Building the Kantorovich potential of four electrons on 12 sites of a triangular lattice

A finite lattice model has four electrons, at most one per site. Along two unit vectors at 60°, the sites are A (5,0), B (2,1), C (3,1), D (4,1), E (0,2), F (1,2), G (2,2), H (0,3), J (1,3), K (0,4), L (2,4), M (3,4):

          A
     B C D
  E F G
   H J
    K   L M

The screened pair energy 120 exp(−r/3)/r is rounded to w = 86, 39, 31, 19, 15, 11, 10, 6, 6 at squared distances r² = 1, 3, 4, 7, 9, 12, 13, 19, 21. The mean occupations are ρ = A 0.4, B 0.3, C 0.2, D 0.2, E 0.2, F 0.1, G 0.2, H 0.3, J 0.4, K 0.6, L 0.6, M 0.5. A plan is a mixture of configurations (lists of occupied sites) with these means, and V is the least mean repulsion of any plan. No quantum state with these occupations has less.

The pair energies are
   B  C  D  E  F  G  H  J  K  L  M
A 19 39 86  6 11 19  6 10  6 10 11
B    86 31 39 86 86 31 39 19 15 10
C       86 19 39 86 19 31 15 19 15
D          10 19 39 11 19 10 19 19
E             86 31 86 39 31 11  6
F                86 86 86 39 19 11
G                   39 86 31 31 19
H                      86 86 19 10
J                         86 39 19
K                            31 15
L                               86

Given any potential u on the sites, call a configuration's repulsion minus its sum of u its net energy. If c is the lowest of the 495 net energies, averaging gives V ≥ c + Σ u_i ρ_i. Start from the potential of ρ less the one unit of charge nearest the site (its own first), rounded: u = A 29, B 64, C 65, D 51, E 54, F 99, G 97, H 94, J 118, K 81, L 75, M 49. The lowest is AGHL, with c = 124 − 29 − 97 − 94 − 75 = −171, so V ≥ −171 + 287.6 = 116.6.

If every lowest configuration has at most k electrons in a set S, but ρ(S) > k, raising u on S by δ gains δ(ρ(S) − k), until a fuller configuration ties. Each step scans many sets for an S with a large gain. It lists the configurations that are lowest, then one that ties with them soonest and its present net energy.
1. S = BGJKLM has ρ = 2.6 but gets 2 from AGHL. AGKM has 3 there, at 101 − 29 − 97 − 81 − 49 = −155, so δ = 16. Now u = (29, 80, 65, 51, 54, 99, 113, 94, 134, 97, 91, 65), c = −203, V ≥ 126.2.
2. S = CHJKLM has ρ = 2.6 but gets 2 from AGHL, AGKM. CFKM has 3 there, at 134 − 65 − 99 − 97 − 65 = −192, so δ = 11. Now u = (29, 80, 76, 51, 54, 99, 113, 105, 145, 108, 102, 76), c = −225, V ≥ 132.8.
3. S = LM has ρ = 1.1 but gets 1 from AGHL, AGKM, CFKM. BJLM has 2 there, at 208 − 80 − 145 − 102 − 76 = −195, so δ = 30. Now u = (29, 80, 76, 51, 54, 99, 113, 105, 145, 108, 132, 106), c = −255, V ≥ 135.8.
4. S = ADEHJKLM has ρ = 3.2 but gets at most 3 from AGHL, AGKM, BJLM, CFKM. AEJL has 4 there, at 115 − 29 − 54 − 145 − 132 = −245, so δ = 10. Now u = (39, 80, 76, 61, 64, 99, 113, 115, 155, 118, 142, 116), c = −285, V ≥ 137.8.
5. S = BEHK has ρ = 1.4 but gets 1 from AEJL, AGHL, AGKM, BJLM, DEJL. BHLM has 2 there, at 171 − 80 − 115 − 142 − 116 = −282, so δ = 3. Now u = (39, 83, 76, 61, 67, 99, 113, 118, 155, 121, 142, 116), c = −288, V ≥ 139.
6. S = ABCDEHK has ρ = 2.2 but gets at most 2 from AEJL, AGHL, AGKM, BHLM, BJLM, DEJL. ABKL has 3 there, at 100 − 39 − 83 − 121 − 142 = −285, so δ = 3. Now u = (42, 86, 79, 64, 70, 99, 113, 121, 155, 124, 142, 116), c = −294, V ≥ 139.6.
7. S = EHK has ρ = 1.1 but gets 1 from ABKL, AEJL, AGHL, AGKM, BHLM, DEJL. EGKM has 2 there, at 133 − 70 − 113 − 124 − 116 = −290, so δ = 4. Now u = (42, 86, 79, 64, 74, 99, 113, 125, 155, 128, 142, 116), c = −298, V ≥ 140.
8. S = FHJK has ρ = 1.4 but gets 1 from ABKL, AEJL, AGHL, AGKM, BHLM, DEJL, EGKM. BJKM has 2 there, at 188 − 86 − 155 − 128 − 116 = −297, so δ = 1. Now u = (42, 86, 79, 64, 74, 100, 113, 126, 156, 129, 142, 116), c = −299, V ≥ 140.4.
9. S = F has ρ = 0.1 but gets none from ABKL, AEJL, AGHL, AGKM, BHLM, BJKM, CJKM, DEJL, EGKM. DFKL has 1 there, at 137 − 64 − 100 − 129 − 142 = −298, so δ = 1. Now u = (42, 86, 79, 64, 74, 101, 113, 126, 156, 129, 142, 116), c = −299, V ≥ 140.5.

No set is short now, yet the lowest configurations still can't be mixed into ρ. Maximizing over all potentials at once, a linear program, gives u = (42, 257/3, 236/3, 64, 75, 302/3, 112, 385/3, 469/3, 392/3, 425/3, 346/3), c = −300 and V ≥ 140.6. Its lowest configurations do yield a plan, which attains that bound:
probability | configuration | repulsion | sum of u
0.2 | ABKL | 19 + 6 + 10 + 19 + 15 + 31 = 100 | 400
0.2 | CJKM | 31 + 15 + 15 + 86 + 19 + 15 = 181 | 481
0.1 | AEJL | 6 + 10 + 10 + 39 + 11 + 39 = 115 | 415
0.1 | AGHL | 19 + 6 + 10 + 39 + 31 + 19 = 124 | 424
0.1 | BHLM | 31 + 15 + 10 + 19 + 10 + 86 = 171 | 471
0.1 | DFKL | 19 + 10 + 19 + 39 + 19 + 31 = 137 | 437
0.1 | DHJM | 11 + 19 + 19 + 86 + 10 + 19 = 164 | 464
0.1 | EGKM | 31 + 31 + 6 + 31 + 19 + 15 = 133 | 433
Hence V = 0.2·100 + 0.2·181 + 0.1·115 + 0.1·124 + 0.1·171 + 0.1·137 + 0.1·164 + 0.1·133 = 140.6, which is 95.38 below the mean field, Σ_{i<j} w_ij ρ_i ρ_j = 235.98. Relative to that 95.38, the gap was 25% initially, 8.2% after step 2, 1.7% after step 5, 0.63% after step 7 and 0.10% after step 9.

An error in the potential leaves the bound valid, at this price:
change | a lowest configuration | change in c | change in Σ u_i ρ_i | loss
u_K + 5 | ABKL | −5 | 3 | 2
u_K − 5 | AEJL | 0 | −3 | 3
u_A + 5 | ABKL | −5 | 2 | 3
u_A − 5 | BHLM | 0 | −2 | 2
u_H + 5 | AGHL | −5 | 1.5 | 3.5
u_H − 5 | ABKL | 0 | −1.5 | 1.5
u_E + 5 | AEJL | −5 | 1 | 4
u_E − 5 | ABKL | 0 | −1 | 1